Anticommutation bounds for the Kitaev–Ising model on an 8-site fragment of the triangular lattice

With Pauli matrices X, Y, Z on 8 sites, H is the sum of
ZᵢZⱼ + XᵢXⱼ on i–j = 2–3, 4–6, 7–8
ZᵢZⱼ + YᵢYⱼ on i–j = 3–5, 6–7
2ZᵢZⱼ on i–j = 1–3, 2–4, 5–7
Bound its lowest eigenvalue E₀.

Bounds, including those on the stars' eigenvalues, are rounded outwards (lower ones down, upper ones up). Percentages come from the printed bounds.

The 13 terms alone give E₀ ≥ −10×1 − 3×2 = −16. If strings P anticommute in pairs, (Σ cP)² = Σ c². Split H into such groups, and add up their minima:
  X₂X₃ + Y₃Y₅ + 2Z₁Z₃ ≥ −√6
  X₄X₆ + 2Z₂Z₄ ≥ −√5
  X₇X₈ + Y₆Y₇ + 2Z₅Z₇ ≥ −√6
  the 5 terms left, one by one, ≥ −5
So E₀ ≥ −5×1 − 2×√6 − √5 ≥ −12.136.

Halving some terms between two groups does better:
  Z₂Z₃ + 0.5Y₃Y₅ ≥ −√1.25
  0.5X₂X₃ + Z₃Z₅ ≥ −√1.25
  0.5X₂X₃ + 0.5Y₃Y₅ + 2Z₁Z₃ ≥ −√4.5
  Z₄Z₆ + 0.5Y₆Y₇ ≥ −√1.25
  0.5X₄X₆ + Z₆Z₇ ≥ −√1.25
  0.5X₄X₆ + 2Z₂Z₄ ≥ −√4.25
  Z₇Z₈ ≥ −1
  X₇X₈ + 0.5Y₆Y₇ + 2Z₅Z₇ ≥ −√5.25
So E₀ ≥ −4×√1.25 − √4.5 − √4.25 − 1 − √5.25 ≥ −11.947.

Or split H into stars, each with half of each of one site's bonds. Their lowest eigenvalues are at least −1 for {1,8}, −1.619 for {2,4,5}, −2.159 for {3,7} and −1.367 for {6}, so E₀ ≥ −12.542.

From above, take a stabilizer state with Z₂Z₃ = Z₄Z₆ = Z₇Z₈ = Z₃Z₅ = Z₆Z₇ = Z₁Z₃ = Z₂Z₄ = −1. Then Z₅Z₇ = Z₂Z₃·Z₄Z₆·Z₃Z₅·Z₆Z₇·Z₂Z₄ = −1. The other 5 terms average 0, as each anticommutes with one of these (X₂X₃ with Z₃Z₅, X₄X₆ with Z₆Z₇, X₇X₈ with Z₆Z₇, Y₃Y₅ with Z₂Z₃, Y₆Y₇ with Z₄Z₆). So E₀ ≤ −3×2 − 5×1 = −11.

Diagonalization certifies −11.64714 ≤ E₀ ≤ −11.64713. Relative to that upper bound, the groups are 2.6% off, the stars 7.7% and the stabilizer state 5.6%. A moment bound minimizes ⟨H⟩ requiring only ⟨O†O⟩ ≥ 0, for O in the span of 1 and:
  the 24 single Paulis (46 moments after symmetry): no gain over −16
  the 13 terms, knowing only which anticommute (Lovász): E₀ ≥ −11.823, 1.5% off
  the terms, with their true products (75 moments): E₀ ≥ −11.823, 1.5% off
  + all strings on a site or bond (208 moments): E₀ ≥ −11.697, 0.43% off
  + products of touching terms (367 moments, 0.1 s): E₀ ≥ −11.64758, 0.0039% off
  + products of any two terms (610 moments, 0.3 s): E₀ ≥ −11.64714, <0.001% off

Uncertified means of each type of term:
term | Lovász | last relaxation | a ground state
ZZ on 2–3, 4–6, 7–8 | −0.965 | −0.975 | −0.975
XX | −0.347 | −0.281 | −0.281
ZZ on 3–5, 6–7 | −0.941 | −0.938 | −0.938
YY | −0.270 | −0.215 | −0.215
ZZ on 1–3, 2–4, 5–7 | −0.911 | −0.929 | −0.929